Pairing of 11 active neutrons in the sd and f7/2 orbits above ¹⁶O: quasi-spin bounds

Above a frozen core, the model keeps four levels (d5/2, s1/2, d3/2, f7/2) at ε = 0, 0.9, 5.1, 10 MeV, with room for 3, 1, 2, 4 time-reversed pairs. Of the 11 neutrons, one in f7/2 stays unpaired (seniority 1), and its fixed energy 10 is left out. With p_j pairs in level j, and S₊ = Σ S_j₊ creating a pair in any state,
H = 1.8 p₂ + 10.2 p₃ + 20 p₄ − G S₊S₋, G = 3 MeV.
Bound the lowest energy E in this sector.

Bounds are rounded outwards (lower ones down, upper ones up), and the terms that go into them to the safe side. Gaps come from the printed numbers, unless stated otherwise.

Blocking leaves Ω = 3, 1, 2, 3 places for 5 pairs. The levels are quasi-spins 3/2, 1/2, 1, 3/2, with S_j₊S_j₋ = p_j(Ω_j − p_j + 1). The Fermi sea p = (3, 1, 1, 0) gives E ≤ 12 − 3·(3·1 + 1·1 + 1·2) = −6. The total quasi-spin is ≤ 9/2, so its Casimir gives S₊S₋ ≤ 5·5 = 25 and E ≥ 12 − 3·25 = −63. The state φ that attains 25 fills each level to 5/9, and has energy (5/9)·82.2 − 75 ≤ −29.3.

Pair vibrations (RPA). Close the lowest two levels, with four pairs and energy 1.8. Let b = S_j₋/√Ω_j above and S_j₊/√Ω_j below. Then b†b is at most the number of excitations and [b, b†] ≤ 1, so Bogoliubov's sum of squares for true bosons, if stable, still bounds H from below. Give the bosons the coupling 0.65, and bound the other 2.35 of G by the Casimir. The modes solve
3/z + 1/(z − 1.8) + 2/(10.2 − z) + 3/(20 − z) = 1/0.65.
At z = 7.41 the left side is at most 0.4049 + 0.1783 + 0.7169 + 0.2383 < 1/0.65, so this chemical potential is stable, and the roots below that are ≤ 1.14 and 4.73. Their shifts from the closed levels give the zero-point energy, and the extra pair counts at the chemical potential, so E ≥ 1.8 + 7.41 − (1.14 − 0) − (4.73 − 1.8) − 2.35·25 ≥ −53.7.

Schur complement. The state φ draws 5 of 9 places without replacement, so its energy variance is (5·4/8)·[1411.32/9 − (82.2/9)²] ≤ 183.49. Orthogonal to φ the quasi-spin is ≤ 7/2, so S₊S₋ ≤ 4·4 and H ≥ 12 − 3·16 = −36. With φ's energy rounded down, the lower root of (−29.34 − E)(−36 − E) = 183.49 gives E ≥ −46.7.

Barta. No off-diagonal element of H is positive, so E is at least the least local energy Hψ/ψ of any ψ > 0. With the amplitude Π x_j^p_j on each placement of the 5 pairs, Hψ/ψ = Σ 2ε_j p_j − G[5 + (Σ p_j/x_j)(Σ (Ω_j − p_j) x_j)]. For x = 1, 0.95, 0.75, 0.49, the five lowest of the 19 fillings p and the highest are
(2, 0, 0, 3): 60 − 3·(5 + 8.1225·3.45) ≥ −39.07
(1, 1, 0, 3): 61.8 − 3·(5 + 8.1751·3.5) ≥ −39.04
(3, 1, 1, 0): 12 − 3·(5 + 5.386·2.22) ≥ −38.88
(0, 0, 2, 3): 80.4 − 3·(5 + 8.7892·3.95) ≥ −38.76
(0, 1, 1, 3): 72 − 3·(5 + 8.50842·3.75) ≥ −38.72
(1, 1, 2, 1): 42.2 − 3·(5 + 6.7602·2.98) ≥ −33.24
So E ≥ −39.07.

Two-level pieces. Write H as a sum of three pieces, each with one step of the spectrum and a share of G, so that E is at least the sum of their minima. With q pairs above level k, a piece is tridiagonal in q, for two quasi-spins that Perron–Frobenius makes maximal.
k | piece | quasi-spins | q | lowest ≥
1 | 1.8 q − 0.24 S₊S₋ | 3/2, 3 | 2 to 5 | −0.77
2 | 8.4 q − 1.29 S₊S₋ | 2, 5/2 | 1 to 5 | −12.62
3 | 9.8 q − 1.47 S₊S₋ | 3, 3/2 | 0 to 3 | −24.51
Piece 1 has diagonal (0.48, 1.56, 3.6, 6.6) and off-diagonal −0.24·(6, √48, √30). Shifted by 0.77, its pivots are 1.25, 0.671, 0.250, 0.47 > 0.
Piece 2 has diagonal (−3.21, −1.26, 5.85, 18.12, 35.55) and off-diagonal −1.29·(√32, √54, √48, √20). Shifted by 12.62, its pivots are 9.41, 5.70, 2.71, 1.24, 21 > 0.
Piece 3 has diagonal (−14.7, −12.25, −3.92, 10.29) and off-diagonal −1.47·(√30, √48, 6). Shifted by 24.51, its pivots are 9.81, 5.65, 2.24, 0.034 > 0.
Summing all three, E ≥ −37.90.

The projected BCS state (S₁₊ + 0.94 S₂₊ + 0.68 S₃₊ + 0.47 S₄₊)⁵|blocked⟩/5! has a squared norm of about 6.74, the t⁵ coefficient of (1 + t)³ (1 + 0.8836 t) (1 + 0.4624 t)² (1 + 0.2209 t)³. It has ⟨p⟩ ≈ 2.21, 0.709, 1.08, 1.00 and, from unrounded values, Σ 2ε_j⟨p_j⟩ ≤ 32.3495 and ⟨S₊S₋⟩ ≥ 22.8154, so E ≤ 32.3495 − 3·22.8154 ≤ −36.096. Barta's least and greatest local energies Hψ/ψ for a converged ψ > 0 (19 components, 10 ms) give −36.117 ≤ E ≤ −36.116, with ⟨p⟩ ≈ 2.21, 0.710, 1.08, 0.994. That upper bound is a gain of 30.116 MeV on the sea, of which this projected state misses 0.066%.

The column G = 3 gives the gap from each lower bound above to −36.116, as a share of that gain. The other two use their own gains, and retuned, unrounded bounds.
method | G = 0.75 | G = 3 | G = 12 | time
Casimir | 788% | 89% | 16% | <1 ms
bosons | 202% | 58% | 12% | 80 ms
Schur | 718% | 35% | 0.35% | <1 ms
Barta | 116% | 9.8% | 0.41% | 20 ms
two-level pieces | 138% | 5.9% | 0.23% | 20 ms